Free energy of the Ising ferromagnet in a field on a three-dimensional net with coordination 4, 5 and 6

The infinite net has sites A, B, C and D in each cell (x,y,z). The bonds are A–B, A–B(−1,1,0), A–C(0,1,0), A–C(0,1,−1), A–D, A–D(0,0,−1), B–C, B–D(1,0,0), C–D, C–D(1,−1,0) and their translates, where a bare letter means cell 0. Each site has a spin + or −, and δᵢⱼ is 1 for equal spins and 0 otherwise, while uᵢ is 1 for + and 0 for −. The Boltzmann weight has a factor (3/2)^δᵢⱼ for each bond and (5/3)^uᵢ for each site. Up to a shift of the energy's zero, that is H = −ΣJσᵢσⱼ − hΣσᵢ with βJ = 0.203 and βh = 0.255. Z sums these weights on a box of N sites with free boundaries. Bound p = lim (ln Z)/N, which is −βf per site.

Bounds are rounded outwards (lower ones down, upper ones up). Gaps and percentages come from the printed numbers.

Give the states +, − independent probabilities (10/11, 1/11) on A; (6/7, 1/7) on B; (8/9, 1/9) on C and D. By Gibbs–Bogoliubov, p is at least any state's entropy plus its mean log weight, here 0.3531 + 2.0044 ln(3/2) + 0.8860 ln(5/3), so p ≥ 1.6184.

Order the sites by z, then y, then x, then letter, and write the weight as a product of one factor W per site, which depends on that site and on a few earlier ones, its shield. Summing over the last site turns its W into a number R(shield), and so on backwards, so each site multiplies Z by between min R and max R. Moving a positive factor from some sites in one W to their translates in another leaves p unchanged, and can make R more even. Each site is numbered 0, and its shield 1, 2, … is the first k of its list, but always includes those before the semicolon, with which it interacts.
A: C(0,1,−1), D(0,0,−1); A(1,−1,0), B(−1,0,0), A(−1,0,0), D(1,−1,0), A(0,−1,0), C(−1,2,−1), D(−1,1,−1), C(0,2,−1)
B: A, A(1,−1,0); D(1,−1,0), A(0,−1,0), C(1,1,−1), D(1,0,−1), D(2,−1,0), D(0,−1,0), B(−1,0,0), A(2,−1,0)
C: B, D(1,−1,0), A(0,−1,0); D(0,−1,0), A, B(−1,0,0), A(−1,0,0), D(−1,0,0), C(1,−1,0), D(1,−2,0)
D: C, A, B(−1,0,0); A(−1,0,0), D(−1,0,0), C(−1,2,−1), D(−1,1,−1), D(1,−1,0), B, D(0,−1,0)

With nothing moved, only the sites that interact with site 0 matter.
A: W = (3/2)^(δ₀₁ + δ₀₂) · (5/3)^u₀, so R(++) = 15/4 + 1 = 19/4, R(+−) = R(−+) = 5/2 + 3/2 = 4, R(−−) = 5/3 + 9/4 = 47/12.
B: W = (3/2)^(δ₀₁ + δ₀₂) · (5/3)^u₀, so R(++) = 15/4 + 1 = 19/4, R(+−) = R(−+) = 5/2 + 3/2 = 4, R(−−) = 5/3 + 9/4 = 47/12.
C: W = (3/2)^(δ₀₁ + δ₀₂ + δ₀₃) · (5/3)^u₀, so R(+++) = 45/8 + 1 = 53/8, R(++−) = R(+−+) = R(−++) = 15/4 + 3/2 = 21/4, R(+−−) = R(−+−) = R(−−+) = 5/2 + 9/4 = 19/4, R(−−−) = 5/3 + 27/8 = 121/24.
D: W = (3/2)^(δ₀₁ + δ₀₂ + δ₀₃) · (5/3)^u₀, so R(+++) = 45/8 + 1 = 53/8, R(++−) = R(+−+) = R(−++) = 15/4 + 3/2 = 21/4, R(+−−) = R(−+−) = R(−−+) = 5/2 + 9/4 = 19/4, R(−−−) = 5/3 + 27/8 = 121/24.
Hence 47/12 × 47/12 × 19/4 × 19/4 ≤ e^(4p) ≤ 19/4 × 19/4 × 53/8 × 53/8, and 1.461 ≤ p ≤ 1.725.

At k = 2, move factors from 1 of A to 0 of C; 2 of A to 0 of D; 1 of B to 0 of A; 2 of B to 0 of A; 3 of C to 0 of A; 1 of C to 0 of B; 3 of D to 0 of B and 1 of D to 0 of C.
A: W = (3/2)^(δ₀₁ + δ₀₂) · (5/3)^u₀ · (5/6)^(−2u₀ + u₁ + u₂) · (7/6)^u₀, so R(++) = 35/8 + 25/36 = 365/72, R(+−) = R(−+) = 7/2 + 5/4 = 19/4, R(−−) = 14/5 + 9/4 = 101/20.
B: W = (3/2)^(δ₀₁ + δ₀₂) · (5/3)^u₀ · (5/6)^(u₁ + u₂) · (4/3)^u₀ · (5/4)^u₀, so R(++) = 625/144 + 25/36 = 725/144, R(+−) = R(−+) = 125/36 + 5/4 = 85/18, R(−−) = 25/9 + 9/4 = 181/36.
C: W = (3/2)^(δ₀₁ + δ₀₂ + δ₀₃) · (5/3)^u₀ · (6/5)^u₀ · (6/7)^u₃ · (3/4)^u₁ · (8/7)^u₀, so R(+++) = 549/98, R(++−) = 279/56, R(+−+) = 837/196, R(+−−) = 18/7 + 27/16 = 477/112, R(−++) = 216/49 + 9/7 = 279/49, R(−+−) = 159/28, R(−−+) = 477/98, R(−−−) = 317/56.
D: W = (3/2)^(δ₀₁ + δ₀₂ + δ₀₃) · (5/3)^u₀ · (6/5)^u₀ · (4/5)^u₃ · (7/8)^u₁, so R(+++) = 189/40 + 7/10 = 217/40, R(++−) = R(−+−) = 63/16 + 21/16 = 21/4, R(+−+) = R(−−+) = 63/20 + 21/20 = 21/5, R(+−−) = 21/8 + 63/32 = 147/32, R(−++) = 18/5 + 6/5 = 24/5, R(−−−) = 2 + 27/8 = 43/8.
Hence 19/4 × 85/18 × 477/112 × 21/5 ≤ e^(4p) ≤ 365/72 × 725/144 × 279/49 × 217/40, and 1.498 ≤ p ≤ 1.668.

Next, arbitrary moved factors are optimized for each side separately, the lower one by a local search. The upper bound is then the Markov entropy decomposition, which replaces the entropy per site by that of a site given its shield. Gaps are relative to Δ = p − 1.4554, the gain over uniformly random states, which is 0.174 at the midpoint of the best bounds.
k | shield states | p ≥ | p ≤ | gap/Δ | time
2 | 24 | 1.625 | 1.663 | 22% | 0.1 s
3 | 32 | 1.626 | 1.651 | 14% | 0.1 s
4 | 64 | 1.6275 | 1.6373 | 5.6% | 0.1 s
5 | 128 | 1.6280 | 1.6355 | 4.3% | 0.1 s
6 | 256 | 1.6286 | 1.6322 | 2.1% | 0.3 s
7 | 512 | 1.6288 | 1.6307 | 1.1% | 0.5 s
8 | 1,024 | 1.6289 | 1.6307 | 1.0% | 1 s
9 | 2,048 | 1.62905 | 1.62986 | 0.47% | 2 s
10 | 4,096 | 1.62908 | 1.62968 | 0.34% | 5 s

The Bethe approximation, 1.62899, lies 0.052% of Δ below the best lower bound. At k = 7, the upper bound is 1.725 with nothing moved, 1.6626 with one-site factors, 1.6316 with pairs and 1.6307 with triples, as with all factors.

The local distribution that attains the k = 10 upper bound has, uncertified, ⟨δᵢⱼ⟩ = 0.791 and ⟨uᵢ⟩ = 0.858, against 0.802 and 0.886 in the product state. With the weight (5/3)^(uᵢ) changed to w^(uᵢ), w = 100/63 gives p ≤ 1.58813 and w = 7/4 gives p ≤ 1.67185. As p is convex in ln w, with slope ⟨uᵢ⟩, chords to p ≥ 1.62908 prove 0.839 ≤ ⟨uᵢ⟩ ≤ 0.877, averaged over sites.